Counting the bound states of the well r e^(−r)

In the continuum in three dimensions, H = −∇² + V(r) (ħ = 1, mass ½), with V(r) = −40r e^(−r). For E = 0, −4 and −8, limit the number N(ℓ) of levels below E with angular momentum ℓ, and the total Σ(2ℓ + 1)N(ℓ).

Limits and their constants are rounded outwards to the digits shown (lower ones down, upper ones up), before being turned into whole counts. The tables' limits and the percentages come from the printed numbers.

In t = ln r, N(ℓ) counts the levels of −d²/dt² − q below −λ², where λ = ℓ + ½ and q = r²(E − V). At E = 0, q = 40r³e^(−r), which peaks at r ≈ 3.0. As q ≤ 53.78 ≤ 7.5², only ℓ ≤ 6 can count (Hardy). Each nodal interval needs its own share of ∫q₊^p dt, where q₊ = max(q, 0) (Bargmann for p = 1, otherwise Glaser–Martin–Grosse–Thirring):
∫q₊ dt = 80, times 1/2, gives N ≤ 40.00/λ
∫q₊² dt = 3000, times 3/16, gives N ≤ 562.5/λ³
∫q₊⁴ dt = 97453125/16 ≈ 6090800, times 945/8192, gives N ≤ 702700/λ⁷
Solvable wells in t, with y ∝ r^b, give both limits. Pöschl and Teller's c + Ay/(1 + y)² has ⌈(√(A + b²/4) − 2√(λ² − c))/b − ½⌉ levels. A negative count means none. Interval arithmetic proves:
(a) Aimed at ℓ = 4, y = (r/2.8)² allows q ≥ −22.92 + 296y/(1 + y)², so N ≥ ⌈8.116 − √(λ² + 22.92)⌉.
(b) Aimed at ℓ = 0, y = (r/2.5)^(5/2) allows q ≥ −4.11 + 200y/(1 + y)², so N ≥ ⌈5.178 − 4√(λ² + 4.11)/5⌉.
(c) Aimed at ℓ = 4, y = (r/2.9)^(5/2) allows q ≤ 1.89 + 212y/(1 + y)², so N ≤ ⌈5.346 − 4√(λ² − 1.89)/5⌉ for λ² > 1.89.
(d) Aimed at ℓ = 0, y = (r/2.8)^(5/2) allows q ≤ 0.02 + 232y/(1 + y)², so N ≤ ⌈5.614 − 4√(λ² − 0.02)/5⌉.
The table has the three integral limits that depend on λ, which are to be rounded down, and the lettered ones, which are to be rounded up. Then come the range that all the limits prove, and the true N from a validated node count.
ℓ | p=1 | p=2 | p=4 | (a) | (b) | (c) | (d) | proved | N
0 | 80.0 | 4500 | 90000000 | 3.30 | 3.50 | none | 5.24 | 4–6 | 5
1 | 26.7 | 167 | 41200 | 3.09 | 3.16 | 4.87 | 4.42 | 4–5 | 4
2 | 16.0 | 36.0 | 1160 | 2.71 | 2.60 | 3.68 | 3.62 | 3–4 | 4
3 | 11.5 | 13.2 | 110 | 2.18 | 1.94 | 2.78 | 2.82 | 3 | 3
4 | 8.89 | 6.18 | 18.9 | 1.54 | 1.22 | 1.92 | 2.02 | 2 | 2
5 | 7.28 | 3.39 | 4.62 | 0.82 | 0.48 | 1.09 | 1.22 | 1–2 | 1
6 | 6.16 | 2.05 | 1.44 | 0.04 | −0.27 | 0.27 | 0.42 | 1 | 1
The total, 100, is bracketed by 4 + 12 + 15 + 21 + 18 + 11 + 13 = 94 and 6 + 15 + 20 + 21 + 18 + 22 + 13 = 115. For ℓ ≤ 6, Bargmann alone allows 542, and all the integrals 415. Numerically, as λ rises from ½, N drops at λ ≈ 1.1733, 2.7314, 4.1436, 5.4693 and 6.7356. These have Σλ ≈ 20.2532 and Σλ³ ≈ 562.323, which are 51% and 99.97% of their Lieb–Thirring limits, 40.00 and 562.5.

At E = −4, q = 40r³e^(−r) − 4r², which peaks at r ≈ 2.2 and vanishes at 0.112 and 3.58. As q ≤ 27.84 ≤ 5.5², only ℓ ≤ 4 can count. The integrals are about 29.871, 589.60 and 324260, so N ≤ 14.94/λ, 110.6/λ³ and 37410/λ⁷.
Morse's c + A(2y − y²) has ⌈(√A − √(λ² − c))/|b| − ½⌉ levels.
(a) Aimed at ℓ = 3, y = (r/2.2)^(5/4) allows q ≥ −16.6 + 44(2y − y²), so N ≥ ⌈4.806 − 4√(λ² + 16.6)/5⌉.
(b) Aimed at ℓ = 0, y = (r/2.3)^(3/2) allows q ≥ −3.63 + 27(2y − y²), so N ≥ ⌈2.964 − 2√(λ² + 3.63)/3⌉.
(c) Aimed at ℓ = 3, y = (r/2)⁴ allows q ≤ 4.74 + 108y/(1 + y)², so N ≤ ⌈2.146 − √(λ² − 4.74)/2⌉ for λ² > 4.74.
(d) Aimed at ℓ = 0, y = (r/1.9)³ allows q ≤ 128y/(1 + y)², so N ≤ ⌈3.305 − 2λ/3⌉.
ℓ | p=1 | p=2 | p=4 | (a) | (b) | (c) | (d) | proved | N
0 | 29.9 | 885 | 4790000 | 1.52 | 1.65 | none | 2.98 | 2–3 | 2
1 | 9.96 | 32.8 | 2190 | 1.33 | 1.34 | none | 2.31 | 2–3 | 2
2 | 5.98 | 7.08 | 61.3 | 0.98 | 0.86 | 1.54 | 1.64 | 1–2 | 2
3 | 4.27 | 2.58 | 5.82 | 0.50 | 0.30 | 0.78 | 0.98 | 1 | 1
4 | 3.32 | 1.22 | 1.01 | −0.06 | −0.30 | 0.18 | 0.31 | 0–1 | 0
The total, 25, is bracketed by 2 + 6 + 5 + 7 = 20 and 3 + 9 + 10 + 7 + 9 = 38.

At E = −8, q = 40r³e^(−r) − 8r², which peaks at r ≈ 1.7 and vanishes at 0.259 and 2.54. As q ≤ 12.79 ≤ 4.5², only ℓ ≤ 3 can count. The integrals are about 11.583, 105.62 and 12241, so N ≤ 5.792/λ, 19.81/λ³ and 1413/λ⁷.
(a) Aimed at ℓ = 2, y = (r/1.7)^(3/2) allows q ≥ −7.39 + 20(2y − y²), so N ≥ ⌈2.481 − 2√(λ² + 7.39)/3⌉.
(b) Aimed at ℓ = 0, y = (r/1.8)² allows q ≥ −0.76 + 12(2y − y²), so N ≥ ⌈1.232 − √(λ² + 0.76)/2⌉.
(c) Aimed at ℓ = 2, y = (r/1.6)⁴ allows q ≤ 1.49 + 48y/(1 + y)², so N ≤ ⌈1.303 − √(λ² − 1.49)/2⌉ for λ² > 1.49.
(d) Aimed at ℓ = 0, y = (r/1.4)⁴ allows q ≤ 76y/(1 + y)², so N ≤ ⌈1.737 − λ/2⌉.
ℓ | p=1 | p=2 | p=4 | (a) | (b) | (c) | (d) | proved | N
0 | 11.6 | 159 | 181000 | 0.63 | 0.72 | none | 1.49 | 1–2 | 1
1 | 3.87 | 5.87 | 82.7 | 0.41 | 0.36 | 0.87 | 0.99 | 1 | 1
2 | 2.32 | 1.27 | 2.32 | 0.01 | −0.10 | 0.22 | 0.49 | 1 | 1
3 | 1.66 | 0.47 | 0.22 | −0.48 | −0.58 | −0.33 | −0.01 | 0 | 0
The total, 9, is bracketed by 1 + 3 + 5 = 9 and 2 + 3 + 5 = 10.